When does a star of 10 + 30 + 2 relativistic bosons with masses 1, 2 and 3 collapse?

In the 3D continuum, H = Σ √(pᵢ² + mᵢ²) − GΣ mᵢmⱼ/rᵢⱼ, with ħ = c = 1. The bosons are 10 of mass 1 (A), 30 of mass 2 (B) and 2 of mass 3 (C). Bound G*, the coupling beyond which H has no lower bound.

Final and intermediate bounds are rounded outwards (lower ones down, upper ones up), with each t rounded up. Gaps come from the printed bounds.

1. Sharing out the pairs. By Kato's inequality, √(p² + m²) ≥ |p| ≥ 2/(πr) about any point. Split each pair's attraction between its two ends, and call a particle's total its load. Then H ≥ 0 if G times every load is at most 2/π. In units of G, the strengths total 45 for AA, 1740 for BB, 9 for CC, 600 for AB, 60 for AC and 360 for BC.
Split evenly, each A carries (45 + 0.5·600 + 0.5·60)/10 = 37.5, B carries (1740 + 0.5·600 + 0.5·360)/30 = 74 and C carries (9 + 0.5·60 + 0.5·360)/2 = 109.5. So G* ≥ 2/(π·109.5) ≥ 0.00581.
If A takes 0.94 of AB, A takes all of AC and B takes 0.65 of BC, each A carries (45 + 0.94·600 + 60)/10 = 66.9, B carries (1740 + 0.06·600 + 0.65·360)/30 = 67 and C carries (9 + 0.35·360)/2 = 67.5. So G* ≥ 2/(π·67.5) ≥ 0.00943.

2. A collapsing state. √(p² + m²) ≤ |p| + m, and e^(−ar) has ⟨|p|⟩ = 8a/(3π). Clouds from e^(−ar) and e^(−br) have ⟨1/r₁₂⟩ = ab(a² + 3ab + b²)/(a + b)³, which is 5a/8 at a = b. Put A in e^(−λr), B in e^(−2λr) and C in e^(−3λr). The kinetic energy is at most the rest mass plus 608λ/(3π). The attraction is Gλ times 45·5·1/8 + 1740·5·2/8 + 9·5·3/8 + 600·2·(1² + 3·2 + 2²)/3³ + 60·3·(1² + 3·3 + 3²)/4³ + 360·2·3·(2² + 3·2·3 + 3²)/5³ ≥ 3298.0. If that wins, ⟨H⟩ → −∞ as λ grows, so G* ≤ 608/(3π·3298.0) ≤ 0.01957.

Result: 0.00943 ≤ G* ≤ 0.01957. Relative to the upper bound, 0.01957, the gaps are 70.3% (even split) and 51.8% (tuned split).

Below collapse, use √(p² + m²) ≥ t|p| + m√(1 − t²) with t ≥ πG·load/2, so that t|p| cancels each load. From above, ⟨√(p² + m²)⟩ ≤ √(⟨p²⟩ + m²). At G = 0.007, t = 0.736, 0.737, 0.743 puts the lowest energy above 10·√(1 − 0.736²) + 60·√(1 − 0.737²) + 6·√(1 − 0.743²) ≥ 51.33. Step 2's state at λ = 0.32 puts it below 10·√(0.32² + 1²) + 30·√(0.64² + 2²) + 2·√(0.96² + 3²) − 0.007·0.32·3298.0 ≤ 72.41, against the rest mass 76.

Second case. The bosons are 10 of mass 1 (A), 30 of mass 2 (B) and 2 of mass 10 (C).

1. Sharing out the pairs. In units of G, the strengths total 45 for AA, 1740 for BB, 100 for CC, 600 for AB, 200 for AC and 1200 for BC.
Split evenly, each A carries (45 + 0.5·600 + 0.5·200)/10 = 44.5, B carries (1740 + 0.5·600 + 0.5·1200)/30 = 88 and C carries (100 + 0.5·200 + 0.5·1200)/2 = 400. So G* ≥ 2/(π·400) ≥ 0.00159.
If A takes all of AB, A takes all of AC and B takes 0.93 of BC, each A carries (45 + 600 + 200)/10 = 84.5, B carries (1740 + 0.93·1200)/30 = 95.2 and C carries (100 + 0.07·1200)/2 = 92. So G* ≥ 2/(π·95.2) ≥ 0.00668.

2. A collapsing state. Put A in e^(−λr), B in e^(−3λr) and C in e^(−8λr). The kinetic energy is at most the rest mass plus 928λ/(3π). The attraction is Gλ times 45·5·1/8 + 1740·5·3/8 + 100·5·8/8 + 600·3·(1² + 3·3 + 3²)/4³ + 200·8·(1² + 3·8 + 8²)/9³ + 1200·3·8·(3² + 3·3·8 + 8²)/11³ ≥ 7657.8. If that wins, ⟨H⟩ → −∞ as λ grows, so G* ≤ 928/(3π·7657.8) ≤ 0.01286.

Result: 0.00668 ≤ G* ≤ 0.01286. Relative to the upper bound, 0.01286, the gaps are 87.6% (even split) and 48.1% (tuned split).

At G = 0.005, t = 0.664, 0.748, 0.723 puts the lowest energy above 10·√(1 − 0.664²) + 60·√(1 − 0.748²) + 20·√(1 − 0.723²) ≥ 61.11. Step 2's state at λ = 0.26 puts it below 10·√(0.26² + 1²) + 30·√(0.78² + 2²) + 2·√(2.08² + 10²) − 0.005·0.26·7657.8 ≤ 85.21, against the rest mass 90.

Third case. The bosons are 10 of mass 2 (A), 30 of mass 3 (B) and 2 of mass 6 (C).

1. Sharing out the pairs. In units of G, the strengths total 180 for AA, 3915 for BB, 36 for CC, 1800 for AB, 240 for AC and 1080 for BC.
Split evenly, each A carries (180 + 0.5·1800 + 0.5·240)/10 = 120, B carries (3915 + 0.5·1800 + 0.5·1080)/30 = 178.5 and C carries (36 + 0.5·240 + 0.5·1080)/2 = 348. So G* ≥ 2/(π·348) ≥ 0.001829.
If A takes 0.73 of AB, A takes all of AC and B takes 0.71 of BC, each A carries (180 + 0.73·1800 + 240)/10 = 173.4, B carries (3915 + 0.27·1800 + 0.71·1080)/30 ≤ 172.3 and C carries (36 + 0.29·1080)/2 = 174.6. So G* ≥ 2/(π·174.6) ≥ 0.003646.

2. A collapsing state. Put A in e^(−2λr), B in e^(−3λr) and C in e^(−5λr). The kinetic energy is at most the rest mass plus 960λ/(3π). The attraction is Gλ times 180·5·2/8 + 3915·5·3/8 + 36·5·5/8 + 1800·2·3·(2² + 3·2·3 + 3²)/5³ + 240·2·5·(2² + 3·2·5 + 5²)/7³ + 1080·3·5·(3² + 3·3·5 + 5²)/8³ ≥ 13268. If that wins, ⟨H⟩ → −∞ as λ grows, so G* ≤ 960/(3π·13268) ≤ 0.007678.

Result: 0.003646 ≤ G* ≤ 0.007678. Relative to the upper bound, 0.007678, the gaps are 76.2% (even split) and 52.5% (tuned split).

At G = 0.002, t = 0.545, 0.542, 0.549 puts the lowest energy above 20·√(1 − 0.545²) + 90·√(1 − 0.542²) + 12·√(1 − 0.549²) ≥ 102.43. Step 2's state at λ = 0.23 puts it below 10·√(0.46² + 2²) + 30·√(0.69² + 3²) + 2·√(1.15² + 6²) − 0.002·0.23·13268 ≤ 118.99, against the rest mass 122.